A Coulomb centre in an anisotropic trap

(a) A particle in three dimensions has H = p₁² + p₂² + (1/4)p₃² − 2/r + x²/16 + y² + z², with ħ = 1 and momenta p₁, p₂, p₃ along x, y, z. Enclose its lowest energy E₀.
(b) As in (a), with H = p₁² + p₂² + (4/9)p₃² − 2/r + x²/16 + y² + z².
(c) As in (a), with H = p₁² + p₂² + (9/4)p₃² − 2/r + x²/16 + y² + z².

Bounds are rounded outwards (lower ones down, upper ones up). Gaps and percentages come from the rounded numbers as printed.

(a) Split the coefficient of pᵢ² as sᵢ² + tᵢ². Expanding Σ‖(sᵢ∂ᵢ + κxᵢ/r)ψ‖² ≥ 0 gives Σsᵢ²pᵢ² ≥ (κ/r)Σsᵢ(1 − xᵢ²/r²) − κ², and the last sum is at least that of the two smallest sᵢ, so κ can be set to cancel the Coulomb term. The rest of each kinetic term goes to the trap, as t²p² + w²x² ≥ tw.

All of the kinetic energy: s = (1, 1, 1/2) needs κ = 2/(1/2 + 1) = 4/3, so E₀ ≥ −16/9 > −1.78.

One share for all axes: s = (12/13, 12/13, 6/13) leaves t = (5/13, 5/13, 5/26), and needs κ = 2/(6/13 + 12/13) = 13/9, so E₀ ≥ −169/81 + 5/52 + 5/13 + 5/26 = −5953/4212 > −1.42.

A radial state sees the averages over the axes, (3/4)(−∇² + V) with V = 11r²/12 − 8/(3r); call the bracket's lowest level ε. Take ψ = (1 + 2r)φ with φ = e^(−5r/2), so that ψ′/φ = −5r − 1/2. Averaging over the normalized φ², ⟨rⁿ⁺¹⟩/⟨rⁿ⟩ = (n + 3)/5, so ⟨1/r⟩ = 5/2, ⟨r⟩ = 3/5, ⟨r²⟩ = 12/25, ⟨r³⟩ = 12/25 and ⟨r⁴⟩ = 72/125. Then
  norm = ⟨4r² + 4r + 1⟩ = 48/25 + 12/5 + 1 = 133/25
  kinetic = ⟨25r² + 5r + 1/4⟩ = 12 + 3 + 1/4 = 61/4
  potential = ⟨11r⁴/3 + 11r³/3 + 11r²/12 − 32r/3 − 32/3 − 8/(3r)⟩ = 264/125 + 44/25 + 11/25 − 32/5 − 32/3 − 20/3 = −7283/375
and ε ≤ (61/4 − 7283/375)/(133/25) = −6257/7980 < −0.78. Hence, from the unrounded value, E₀ ≤ (3/4)ε ≤ −6257/10640 < −0.58.

So −1.42 ≤ E₀ ≤ −0.58, a gap of 37% of the kinetic energy (2.26). Numerically (uncertified) E₀ ≈ −0.939. On the same scale the lower bounds −1.78 and −1.42 miss it by 37% and 21%, and the upper by 16%.

(b) All of the kinetic energy: s = (1, 1, 2/3) needs κ = 2/(2/3 + 1) = 6/5, so E₀ ≥ −36/25 = −1.44.

One share for all axes: s = (12/13, 12/13, 8/13) leaves t = (5/13, 5/13, 10/39), and needs κ = 2/(8/13 + 12/13) = 13/10, so E₀ ≥ −169/100 + 5/52 + 5/13 + 10/39 = −929/975 > −0.96.

A radial state sees the averages over the axes, (22/27)(−∇² + V) with V = 27r²/32 − 27/(11r); call the bracket's lowest level ε. Take ψ = (1 + 5r/2)φ with φ = e^(−5r/2), so that ψ′/φ = −25r/4. Averaging over the normalized φ², ⟨rⁿ⁺¹⟩/⟨rⁿ⟩ = (n + 3)/5, so ⟨1/r⟩ = 5/2, ⟨r⟩ = 3/5, ⟨r²⟩ = 12/25, ⟨r³⟩ = 12/25 and ⟨r⁴⟩ = 72/125. Then
  norm = ⟨25r²/4 + 5r + 1⟩ = 3 + 3 + 1 = 7
  kinetic = ⟨625r²/16⟩ = 75/4
  potential = ⟨675r⁴/128 + 135r³/32 + 27r²/32 − 675r/44 − 135/11 − 27/(11r)⟩ = 243/80 + 81/40 + 81/200 − 405/44 − 135/11 − 135/22 = −97443/4400
and ε ≤ (75/4 − 97443/4400)/7 < −0.48. Hence, from the unrounded value, E₀ ≤ (22/27)ε ≤ −4981/12600 < −0.39.

So −0.96 ≤ E₀ ≤ −0.39, a gap of 26% of the kinetic energy (2.17). Numerically (uncertified) E₀ ≈ −0.588. On the same scale the lower bounds −1.44 and −0.96 miss it by 39% and 17%, and the upper by 9.1%.

(c) All of the kinetic energy: s = (1, 1, 3/2) needs κ = 2/(1 + 1) = 1, so E₀ ≥ −1.

One share for all axes: s = (4/5, 4/5, 6/5) leaves t = (3/5, 3/5, 9/10), and needs κ = 2/(4/5 + 4/5) = 5/4, so E₀ ≥ −25/16 + 3/20 + 3/5 + 9/10 = 7/80 > 0.08.

A share for each axis: s = (12/13, 4/5, 9/10) leaves t = (5/13, 3/5, 6/5), and needs κ = 2/(4/5 + 9/10) = 20/17, so E₀ ≥ −400/289 + 5/52 + 3/5 + 6/5 = 38477/75140 > 0.51.

A radial state sees the averages over the axes, (17/12)(−∇² + V) with V = 33r²/68 − 24/(17r); call the bracket's lowest level ε. Take ψ = (1 + 2r)φ with φ = e^(−2r), so that ψ′/φ = −4r. Averaging over the normalized φ², ⟨rⁿ⁺¹⟩/⟨rⁿ⟩ = (n + 3)/4, so ⟨1/r⟩ = 2, ⟨r⟩ = 3/4, ⟨r²⟩ = 3/4, ⟨r³⟩ = 15/16 and ⟨r⁴⟩ = 45/32. Then
  norm = ⟨4r² + 4r + 1⟩ = 3 + 3 + 1 = 7
  kinetic = ⟨16r²⟩ = 12
  potential = ⟨33r⁴/17 + 33r³/17 + 33r²/68 − 96r/17 − 96/17 − 24/(17r)⟩ = 1485/544 + 495/272 + 99/272 − 72/17 − 96/17 − 48/17 = −4239/544
and ε ≤ (12 − 4239/544)/7 = 327/544 < 0.61. Hence, from the unrounded value, E₀ ≤ (17/12)ε ≤ 109/128 < 0.86.

So 0.51 ≤ E₀ ≤ 0.86, a gap of 16% of the kinetic energy (2.20). Numerically (uncertified) E₀ ≈ 0.717. On the same scale the lower bounds −1.00, 0.08 and 0.51 miss it by 78%, 29% and 9.4%, and the upper by 6.5%.